Bottom of the lowest band, from local energies, in a square lattice with plane group p4

A particle in the infinite continuum has H = −∇² + V, where

V = 0.8 C₁ − 0.5 C₂
C₁ = cos 2x + cos 2y
C₂ = cos(2x + y) + cos(x − 2y)

Lengths are in units of a/2π and energies of (2πħ/a)²/2m, for a square of side a. Reciprocal vectors G = (h, j) have integer entries, and |G|² = h² + j². Bound the least energy E₀, which is measured from V's mean.

Bounds and percentage ranges are rounded outwards (lower limits down, upper ones up). Percentages come from the printed numbers.

Term by term V ≥ −(0.8×2 + 0.5×2) = −2.6, and subdividing the cell proves V ≥ v = −1.95. To improve on E₀ ≥ −1.95, write H = (∇ + ∇S)†·(∇ + ∇S) + ε, with S real and periodic. Here ε = V + ∇²S − |∇S|² is the local energy of exp(−S). The first term is nonnegative and annihilates exp(−S), so min ε ≤ E₀ ≤ max ε (Barta).

Build S from C₁ and C₂. Each symmetrized wave C below has −∇²C = tC, so its coefficient in ∇Cᵢ·∇Cⱼ is that in CᵢCⱼ times (tᵢ + tⱼ − t)/2.

wave | t | size at most
C₁ | 4 | 2
C₂ | 5 | 2
C₃ = cos x + cos y | 1 | 2
C₄ = cos(2x − y) + cos(x + 2y) | 5 | 2
C₅ = cos 2x cos 2y | 8 | 1
C₆ = cos(3x − y) + cos(x + 3y) | 10 | 2
C₇ = cos(3x − 2y) + cos(2x + 3y) | 13 | 2
C₈ = cos 4x + cos 4y | 16 | 2
C₉ = cos(4x + y) + cos(x − 4y) | 17 | 2
C₁₀ = cos(4x + 2y) + cos(2x − 4y) | 20 | 2

C₁² = 1 + 2 C₅ + (1/2) C₈, so |∇C₁|² = 4 − 2 C₈
C₁C₂ = (1/2) C₃ + (1/2) C₄ + (1/2) C₇ + (1/2) C₉, so ∇C₁·∇C₂ = 2 C₃ + C₄ − C₇ − 2 C₉
C₂² = 1 + C₆ + (1/2) C₁₀, so |∇C₂|² = 5 − (5/2) C₁₀

For S = s₁C₁ + s₂C₂, ε has mean −4 s₁² − 5 s₂², and its terms include C₁ times 0.8 − 4 s₁ and C₂ times −0.5 − 5 s₂.

The coefficients 0.2 and −0.1 would make ∇²S cancel V. Taking just that, S = 0.2 C₁ − 0.1 C₂ gives
ε = −0.21 + 0.08 C₃ + 0.04 C₄ − 0.04 C₇ + 0.08 C₈ − 0.08 C₉ + 0.025 C₁₀.
The waves add up to at most 0.6900 in size, so E₀ ≥ −0.900.

Tuned for the true minimum, S = 0.16 C₁ − 0.09 C₂ gives
ε = −0.1429 + 0.16 C₁ − 0.05 C₂ + 0.0576 C₃ + 0.0288 C₄ − 0.0288 C₇ + 0.0512 C₈ − 0.0576 C₉ + 0.02025 C₁₀.
At (π/2, π/2), ε ≈ −0.401, and subdivision proves −0.463 ≤ ε ≤ 0.43 everywhere.

Since min ε is concave in S, it can be maximized numerically, and then proved by subdivision. The listed waves join S in order of their terms' sizes in the last ε above. The shortfall is measured from the upper end of −0.21004 ≤ E₀ ≤ −0.21003, which Ritz's method and a Schur complement give in 448 fully symmetric functions (the ground state is positive, so it has that symmetry).

waves in S | rounded coefficients of C₁, C₂ | E₀ ≥ | relative shortfall | time
C₁ and C₂ | 0.16, −0.089 | −0.458 | 118% | 32 ms
+ C₃, C₉ | 0.17, −0.10 | −0.374 | 78% | 37 ms
+ C₄, C₇, C₈ | 0.19, −0.096 | −0.274 | 30% | 62 ms
+ C₅, C₆, C₁₀ | 0.19, −0.098 | −0.246 | 17% | 56 ms
+ 10 more from the previous row's ε | 0.20, −0.097 | −0.2200 | 4.7% | 0.2 s
+ 20 more from the previous row's ε | 0.20, −0.098 | −0.2111 | 0.51% | 0.5 s

Add one wave to C₁ and C₂ and optimize again, for six of the eight others. C₃ with a rounded coefficient of 0.022 gives E₀ ≥ −0.424 (removing 14% of the shortfall), C₇ with 0.0013 gives −0.451 (2.8%), C₈ with 0.0045 gives −0.405 (21%), C₉ with −0.0049 gives −0.379 (32%) and C₁₀ with 0.0012 gives −0.449 (3.6%). C₄ removes little or nothing.

Second-order perturbation theory gives −0.8²×1/4 − 0.5²×1/5 ≈ −0.2100, which is provably too high, by 0.014% to 0.020% of |E₀|.